Bazley's bounds for two particles in a three-dimensional trap, with Rydberg-dressed repulsion

Two particles in ℝ³ have H = ½(p₁² + p₂² + r₁² + r₂²) + V in oscillator units, with V = 300/(64 + r⁶) at distance r. E is the lowest level with relative angular momentum 4 (as for bosons) and an unexcited centre of mass.

Bounds are rounded outwards (lower ones down, upper ones up). Gaps come from the printed numbers.

Write the state as f(r) times the free r⁴ exp(−r²/4). On f, H = 7 + K + V, and means ⟨…⟩ have the weight r¹⁰ exp(−r²/2). Here Krᵏ = k rᵏ − k(k + 9) rᵏ⁻², so Kr² = −22 + 2r². ⟨Krᵏ⟩ = 0 gives ⟨r²⟩ = 11, ⟨r⁴⟩ = 143, ⟨r⁶⟩ = 2145, ⟨r⁸⟩ = 36465 and ⟨r¹⁰⟩ = 692835.

K has eigenfunctions f₀ = 1 and f₁ = 1 − (1/11)r², at 0 and 2, and ⟨f₁²⟩ = ⟨1 − (2/11)r² + (1/121)r⁴⟩ = 1 − 2 + 13/11 = 2/11. If P projects on the first n, Schwarz's inequality gives Bazley's V ≥ P(PV⁻¹P)⁻¹P. K plus this smaller operator is an n × n matrix with all other levels untouched, so its levels are lower bounds. V⁻¹ = (64 + r⁶)/300 needs
⟨f₀|64 + r⁶|f₀⟩ = ⟨64 + r⁶⟩ = 64 + 2145 = 2209
⟨f₀|64 + r⁶|f₁⟩ = ⟨64 − (64/11)r² + r⁶ − (1/11)r⁸⟩ = 64 − 64 + 2145 − 3315 = −1170
⟨f₁|64 + r⁶|f₁⟩ = ⟨64 − (128/11)r² + (64/121)r⁴ + r⁶ − (2/11)r⁸ + (1/121)r¹⁰⟩ = 13778/11.
Normalized, V⁻¹ ≈ [[7.363, −9.146], [−9.146, 22.96]], which is inverted before rounding.
n = 1 gives the level 300/2209 ≈ 0.136 < 2, so E − 7 ≥ 0.135.
For n = 2, inverting and adding K gives [[0.269, 0.107], [0.107, 2.086]], with lowest eigenvalue 1.1775 − √(0.9085² + 0.107²) ≈ 0.263 < 4, so E − 7 ≥ 0.262.

Rayleigh–Ritz in the same functions gives upper bounds. Here are the bounds on E − 7, with gaps relative to V's shift of this level, about 0.392.
n | lower | upper | gap
1 | 0.135 | 0.500 | 93%
2 | 0.262 | 0.407 | 37%
4 | 0.372 | 0.393 | 5.4%
8 | 0.39155 | 0.39215 | 0.15%
16 | 0.392073 | 0.392099 | 0.0066%
32 | 0.39209838 | 0.39209855 | 4.3×10⁻⁵%
Inner projections and Rayleigh–Ritz on 24 powers of r, odd ones included (0.31 s), give 0.392098508 ≤ E − 7 ≤ 0.392098541. Altogether 7.392098508 ≤ E ≤ 7.392098541.